Onsager's bound for 59 ions in a round harmonic trap

59 classical point ions move in three dimensions: 30 of kind A (charge q = 1, stiffness s = 1), 25 of kind B (charge q = 3, stiffness s = 3) and 4 of kind C (charge q = 2, stiffness s = 4). A pair at distance r has the energy qq′/r, and the trap gives each particle qsρ²/2, where ρ is its distance from the centre. A charge 10 of the same sign is fixed at the centre. Enclose the lowest energy E₀.

Bounds are rounded outwards (lower ones down, upper ones up). Percentage gaps come from the printed bounds.

Onsager's idea is to smear each charge over a ball of radius a. By Newton's theorem that can only lower the repulsions, and it adds the self-energy 3q²/(5a). The result is a charged fluid, whose energy is convex in its density, so it can't lie below the fluid's equilibrium.

The fluid. A layer that encloses the charge y balances at ρ³ = y/s, and adds (3/2)(sy²)^(1/3) per unit charge, whose integral is 0.9(sy⁵)^(1/3). Stiffer kinds lie inside, with empty gaps between them.
kind | y | ρ | energy
C | 10 to 18 | 1.357 to 1.651 | 110.3
B | 18 to 93 | 1.817 to 3.141 | 2317.4
A | 93 to 123 | 4.531 to 4.973 | 1019.8
The total is 3447.5.

Smearing also raises a particle's trap energy by (3/10)qsa². The two costs are least at a³ = q/s, when the ball has the fluid's density, and then total 0.9q²/a. The table uses the unrounded a.
kind | a | cost each | cost in all
A | 1 | 0.9 | 27.0
B | 1 | 8.1 | 202.5
C | 0.7937 | 4.53572 | 18.1
Subtracting 247.6 gives E₀ ≥ 3199.9.

The best of 300 numerical descents gives 3199.9 ≤ E₀ ≤ 3218.9. Its particles lie at these ρ:
kind | fluid | crystal | 2a | median distance to the nearest particle of any kind
A | 4.53–4.97 | 30 at 4.69–4.73 | 2.00 | 2.57
B | 1.82–3.14 | 25 at 2.42–2.55 | 2.00 | 1.53
C | 1.36–1.65 | 4 at 1.55–1.58 | 1.59 | 1.45

Overlapping balls account for 1.7% of the gap (uncertified, from unrounded values): 60 BB pairs within 2.00, the closest at 1.63 (0.8%) and 16 BC pairs within 1.79, the closest at 1.44 (0.9%). The rest is the smeared crystal's energy above the fluid's. Relative to the correlation energy, 228.6, by which the crystal undercuts the 3447.5 of the fluid, the gap is 8.3%. Other shapes, each at its best size, do no better:
smearing | lower bound | gap
hollow spheres | 3187.5 | 14%
Gaussian clouds | 3191.5 | 12%
balls of one radius, 0.981 | 3198.9 | 8.7%

By the virial theorem the trap holds a third of E₀, so in any ground state its energy is between 1066.6 and 1073.0.